Enclosing the natural occupation numbers of cis-diphosphene

cis-Diphosphene, HPPH, is a chain H–P–P–H with dihedral angle τ (0° is cis), with its middle bond along z, lying in the yz plane when planar. It has P–H = 1.43 Å, P–P = 2.05 Å, ∠HPP = 100° and τ = 0°. Ĥ is the Coulomb Hamiltonian of 10 electrons (22 more are frozen) in 9 orbitals: 5b₂² 6a₁² 6b₂² 7a₁² 2b₁² of Hartree–Fock (RHF) in cc-pVDZ, and the 4 virtual combinations closest to the STO-3G space. Its rounded integrals define a finite-basis problem, not the continuum one. Energies are in mEh, with totals counted from E(RHF) = −682.607 Eh. The Fock levels are 5b₂ −715 (70% on P), 6a₁ −546 (60% on P), 6b₂ −400 (72% on P), 7a₁ −394 (100% on P), 2b₁ −350 (100% on P), 2a₂ 104 (100% on P), 8a₁ 365 (52% on P), 7b₂ 373 (99% on P) and 8b₂ 484 (59% on P). Percentages are uncertified weights of orbitals on sets of like atoms and, below, of vectors in excitations i → a of the RHF determinant (only the largest are listed).

ψ is the lowest of 1402 ¹A₁ states (in C₂v), and n₁ ≥ … ≥ n₉ are the eigenvalues of its spin-summed one-electron density matrix. Given sharp floors L under its energy and β under the next level, bound them from the energies E and occupations of trial states φ: configuration interaction with at most a given number of unpaired electrons, the seniority. Bounds are rounded outwards. Widths are taken from the printed bounds; other table entries, intermediate steps and diagnostics use unrounded values.

As an exception, sums of occupations come from their rounded bounds. The margin (±) from Weyl's inequality is rounded up.

The second ¹A₁ level (63% 7a₁² → 2a₂²), rounded down, is β = 352. A verified Cholesky factorization of Ĥ − β plus a rank-one term proves that only ψ lies below it (this step needs the whole matrix, and is not timed below). A converged Temple bound gives L ≈ −73.568. By Eckart, the angle between φ and ψ has sin²θ ≤ (E − L)/(β − L). Half of any orbital's occupation is a probability, sin²α, and no measurement separates two states by more than their angle, so α moves by at most θ. By min–max this holds for each n_k.

Seniority 4 lies 0.48872 above L, so θ ≤ arcsin √(0.48872/425.568) ≈ 0.03390. Its n₆ = 0.0822 has α = 0.2041, so ψ's lies between 2 sin²(0.2041 − θ) and 2 sin²(0.2041 + θ), in [0.057, 0.112]. Its n₅ = 1.9248 has α = 1.3757, so ψ's lies between 2 sin²(1.3757 − θ) and 2 sin²(1.3757 + θ), in [1.896, 1.949]. Weyl's inequality with the trace distance gives only n₆ = 0.0822 ± 0.0678. The last column divides by the uncertified true n₆ = 0.0822.
φ | dimension | ms to find φ | E − L | θ ≤ | true θ (uncertified) | n₅ of φ | of ψ | n₆ of φ | of ψ | width/n₆
RHF | 1 | <0.1 | 73.6 | 0.429 | 0.28 | 2 | [1.654, 2] | 0 | [0, 0.346] | 4.2
seniority 0 | 126 | 1 | 36.1 | 0.296 | 0.18 | 1.9143 | [1.533, 2] | 0.0897 | [0, 0.475] | 5.8
seniority 2 | 441 | 17 | 30.7 | 0.272 | 0.17 | 1.9147 | [1.573, 2] | 0.0918 | [0, 0.440] | 5.4
seniority 4 | 1061 | 170 | 0.489 | 0.0339 | 0.016 | 1.9248 | [1.896, 1.949] | 0.0822 | [0.057, 0.112] | 0.67
seniority 6 | 1346 | 340 | 0.233 | 0.0235 | 0.011 | 1.9248 | [1.905, 1.942] | 0.0822 | [0.064, 0.102] | 0.46

With seniority 6's θ ≤ 0.0235:
occupation | φ's natural orbital | in φ | α | in ψ
n₁ | 84% 5b₂ | 1.9895 | 1.4983 | [1.981, 1.996]
n₂ | 67% 7a₁ | 1.9836 | 1.4800 | [1.974, 1.991]
n₃ | 84% 6b₂ | 1.9759 | 1.4607 | [1.964, 1.986]
n₄ | 67% 6a₁ | 1.9734 | 1.4553 | [1.961, 1.984]
n₅ | 100% 2b₁ | 1.9248 | 1.3757 | [1.905, 1.942]
n₆ | 100% 2a₂ | 0.0822 | 0.2042 | [0.064, 0.102]
n₇ | 93% 7b₂ | 0.0261 | 0.1144 | [0.016, 0.038]
n₈ | 100% 8a₁ | 0.0258 | 0.1139 | [0.016, 0.038]
n₉ | 93% 8b₂ | 0.0187 | 0.0970 | [0.010, 0.029]

The weak occupations, from n₆ on, add up to [0.10, 0.21], while 10 less the others gives [0.10, 0.22]. Between 0.02 and 1.98, a common rule for choosing active orbitals, lie n₅ to n₆, and 6 others remain undecided. Lowering L by 0.1 would widen n₆ to [0.061, 0.106], by 1 to [0.044, 0.131] and by 10 to [0.005, 0.246].

Varying P–P, with new orbitals, seniority 6 gives:
P–P | E − L | β − L | θ ≤ | n₅ of φ | of ψ | n₆ of φ | of ψ
1.80 Å | 0.129 | 438 | 0.0172 | 1.9532 (2b₁) | [1.942, 1.963] | 0.0538 (2a₂) | [0.043, 0.066]
2.05 Å | 0.233 | 426 | 0.0235 | 1.9248 (2b₁) | [1.905, 1.942] | 0.0822 (2a₂) | [0.064, 0.102]
2.40 Å | 0.416 | 312 | 0.0366 | 1.8682 (2b₁) | [1.829, 1.903] | 0.1383 (2a₂) | [0.103, 0.178]
2.80 Å | 0.612 | 217 | 0.0532 | 1.7813 (2b₁) | [1.710, 1.844] | 0.2240 (2a₂) | [0.161, 0.296]
3.30 Å | 0.895 | 149 | 0.0775 | 1.6581 (2b₁) | [1.534, 1.767] | 0.3454 (2a₂) | [0.236, 0.470]